Exactly solvable pieces for the spin-1 Heisenberg model on an eight-coordinated tetragonal net, J = (1, 1)

Spins 1 sit on an infinite eight-coordinated tetragonal net. Its 3D cell has two sites (A1, A2), and A2(−1,0,−1) is A2 shifted by (−1,0,−1) cells. Each cell's eight bonds form two symmetry classes:
class 1, J₁ = 1: A1–A2, A1–A2(−1,0,−1), A1–A2(0,1,−1), A1–A2(−1,1,1) (making separate nets)
class 2, J₂ = 1: A1–A1(1,0,0), A1–A1(1,0,−1), A2–A2(0,1,0), A2–A2(0,1,1) (making sheets)
H = Σ J Sᵢ·Sⱼ counts each bond once, with ħ = 1. Bound the ground-state energy per site, e.

Decimal bounds are rounded outwards (lower ones down, upper ones up). Gaps and percentages come from the printed numbers.

Let cₖ be the mean of ⟨S·S⟩ over class k. The classes have 2 and 2 bonds per site, so e = 2c₁ + 2c₂. An operator inequality on a small piece, averaged over its symmetry copies, constrains c₁ and c₂ in any state. Minimizing e under such constraints gives a lower bound. A piece's sites are numbered as listed, and a sum of spins shares its letter with its quantum number.

Single bonds allow −2 ≤ c₁, c₂ ≤ 1, so e ≥ −8, with the optimum c = (−2, −2).

Stars.
(a) On the eight-arm star {A1, A2, A1(1,0,0), A1(−1,0,0), A1(1,0,−1), A1(−1,0,1), A2(−1,0,−1), A2(0,1,−1), A2(−1,1,1)}, K = S₂+…+S₉ and T = S₁+K give S₁·K = (1/2)T(T+1) − (1/2)K(K+1) − 1, with minimum −9 at (K, T) = (8, 7) (next −8 at (7, 6), then −7 at (6, 5)). Its bonds 1–2, 1–7, 1–8, 1–9 (class 1) and 1–3, 1–4, 1–5, 1–6 (class 2) give 4c₁ + 4c₂ ≥ −9, which the last optimum's −16 violates.
By (a), e = (1/2)(4c₁ + 4c₂) ≥ −9/2, now at c = (−1, −5/4).

Complete multipartite pieces.
(b) On the square {A1, A2(−1,0,0), A1(−1,0,0), A2(−1,1,1)} (opposite corners first), K = S₁+S₂, L = S₃+S₄ and T = K+L give K·L = (1/2)T(T+1) − (1/2)L(L+1) − (1/2)K(K+1), with minimum −6 at (K, L, T) = (2, 2, 0) (next −5 at (2, 2, 1)). Its bonds 1–4, 2–3 (class 1) and 1–3, 2–4 (class 2) give 2c₁ + 2c₂ ≥ −6, which the last optimum's −9/2 satisfies.
They gain nothing, as c = (−1, −5/4) still satisfies both inequalities kept for these pieces. The other is 4c₂ ≥ −6, from equal weights on the square {A1, A1(0,0,1), A1(1,0,0), A1(−1,0,1)} (opposite corners first).

Trial states give upper bounds.
Point the spins in a plane, with A1 at 0°, A2 at 150°, and turn them by 220°, 140° and 85° per cell along the three axes. Then c₁ = (1/4)cos 150° + (3/4)cos 155° and c₂ = (1/2)cos 135° + (1/2)cos 140°, so e ≤ −3.2656.
Put the whole cell up, reversing with each step along the first or second axis. Then 2 of 4 and 4 of 4 bonds are antiparallel, so c = (0, −1) and e ≤ −2.
On each antiparallel bond, with i up and j down, now apply exp(−2iθ SˣᵢSʸⱼ), and write s = sin θ, u = cos θ. These gates commute, and a partner of spin S shortens a site's mean spin by u^(2S). Summing 2S over a site's partners gives m = 12. With g = uᵐ⁻¹, a gated bond's ⟨S·S⟩ is multiplied by gᵢgⱼ + s(gᵢ + gⱼ), and any other's by u^(2S) for each partner that its ends don't share:
  c₁ = −(1/2)u²² + (1/2)u²⁴ − su¹¹
  c₂ = −u²² − 2su¹¹
At s = 0.13, c ≈ (−0.12537, −1.06577) and e ≤ −2.3822.

Each row keeps the pieces above it, except in the last column. Gaps run from the exact fractions above to the −3.2656 of the coplanar state, relative to its magnitude.
pieces added | inequalities kept for these pieces (the strongest for each left side) | e ≥ | gap | e ≥ from these and single bonds
single bonds | 4 | −8.0000 | 145% | −8.0000
stars | 7 | −4.5000 | 38% | −4.5000
complete multipartite pieces | 2 | −4.5000 | 38% | −6.0000
The last column also rests on:
  for complete multipartite pieces, e = (2c₁ + 2c₂) ≥ −6
Of the inequalities kept in all rows together, six aren't printed above, as no bound in the table needs them.

So −4.5000 ≤ e ≤ −3.2656. With e ≤ −3.2656, single bonds and the lettered inequalities force c₁ ≤ 0.368; c₂ ≤ 0.368.

Varying J₂ alone also uses:
  4c₁ ≥ −5, from equal weights on the four-arm star {A1, A2, A2(−1,0,−1), A2(0,1,−1), A2(−1,1,1)}
  4c₂ ≥ −5, from equal weights on the four-arm star {A1, A1(1,0,0), A1(−1,0,0), A1(1,0,−1), A1(−1,0,1)}
The bound is then a broken line:
J₂ | optimal c | e ≥
0 to 1 | (−5/4, −1) | −5/2 − 2J₂
1 to 2 | (−1, −5/4) | −2 − (5/2)J₂